Exact dimer ground states of a spin-(5/2, 5/2, ½) chain with one dimer and a lone spin per cell

Each cell n ∈ ℤ has spins aₙ, bₙ and cₙ of lengths 5/2, 5/2 and ½ (ħ = 1), in that order. With Tₙ = aₙ + bₙ,

H = D + λV, D = Σₙ 0.5 Tₙ², V = Σₙ [cₙ·Tₙ₊₁ + cₙ·Tₙ + aₙ₊₁·Tₙ].

Singlets on these dimers have energy 0. Bracket the range −λ₋ ≤ λ ≤ λ₊ in which no state is lower.

Bounds are rounded outwards (lower ones down, upper ones up), but values after ≈ are rounded to the nearest. Percentages come from the printed bounds.

If C is a spin, or a sum of spins, outside a dimer of total spin T, and has length at most ℓ, then −r T²/2 ≤ C·T ≤ ℓ T²/2, with r = 1 for ℓ = ½ and ℓ + 1 otherwise, the triplet being the worst case. H ≥ 0 as long as each dimer's term in D pays for its terms in λV.

For λ > 0, the terms of V, grouped by dimer, obey (cₙ₋₁ + cₙ + aₙ₊₁)·Tₙ ≥ −(9/2) Tₙ²/2, so λ₊ ≥ 2/9.

Any state with ⟨λV⟩ < 0 wins once |λ| > ⟨D⟩/|⟨V⟩|. Trial states that gained little or nothing are left out. As a product state that repeats every two cells, couple a₁ + c₁ (spin 3) with b₁ to total spin ½, pointing up, so that ⟨a₁·b₁⟩ = −25/3, ⟨b₁·c₁⟩ = −5/3, ⟨aᶻ₁⟩ = 10/9, ⟨cᶻ₁⟩ = 2/9 and ⟨bᶻ₁⟩ = −5/6; likewise a₂ + c₂ with b₂, pointing down. Per cell this has ⟨D⟩ = 5/12 and ⟨V⟩ = −85/108, so λ₊ ≤ 9/17 ≈ 0.5294. The best state of a finite run, with singlets and unpolarized lone spins elsewhere, gives λ₊ ≤ 1/2 on c₁…c₂ (total spin 0), 0.3753 on a₁…b₂ (½), 0.2995 on c₁…b₃ (0) and 0.2969 on c₁…c₃ (½). Matrix-product states of bond dimension χ give λ₊ ≤ 0.4712/1.6689 ≤ 0.2824 (χ = 16) and 0.5563/2.0069 ≤ 0.2772 (χ = 32). Sharing each term among its copies in a cluster, equally or optimally, gives these lower bounds on λ₊:

best cluster tried of each length | equal shares | optimized | short of 0.2772 by | time
c₁…a₃ | 0.222 | 0.222 | 20% | 0.04 s
b₁…a₃ | 0.222 | 0.222 | 20% | 0.2 s
c₁…c₃ | 0.190 | 0.226 | 18% | 2 s

So 0.226 ≤ λ₊ ≤ 0.2772. The lower bound comes from the row c₁…c₃, and the upper from the state with χ = 32, by separate certificates that are not printed.

For λ < 0, the terms of −V, grouped by dimer, obey −(cₙ₋₁ + cₙ + aₙ₊₁)·Tₙ ≥ −(7/2) Tₙ²/2, so λ₋ ≥ 2/7.

As a product state that repeats every cell, point a₁, b₁, c₁ up. Per cell this has ⟨D⟩ = 15 and ⟨V⟩ = 35/2, so λ₋ ≤ 6/7 ≈ 0.8571. Finite runs give λ₋ ≤ 0.4903 on a₁…b₂ (total spin 3/2), 0.4181 on c₁…b₃ (2) and 0.4056 on c₁…c₃ (5/2). Matrix-product states give λ₋ ≤ 0.7888/2.1556 ≤ 0.366 (χ = 8), 0.7194/2.0197 ≤ 0.3562 (χ = 16) and 0.7135/2.0106 ≤ 0.3549 (χ = 32). Clusters give these lower bounds on λ₋:

best cluster tried of each length | equal shares | optimized | short of 0.3549 by | time
a₁…b₂ | 0.245 | 0.314 | 12% | 0.1 s
a₁…c₂ | 0.258 | 0.314 | 12% | 0.6 s
c₁…c₃ | 0.243 | 0.314 | 12% | 2 s

So 0.314 ≤ λ₋ ≤ 0.3549. The lower bound comes from the row a₁…b₂, and the upper from the state with χ = 32, by separate certificates that are not printed.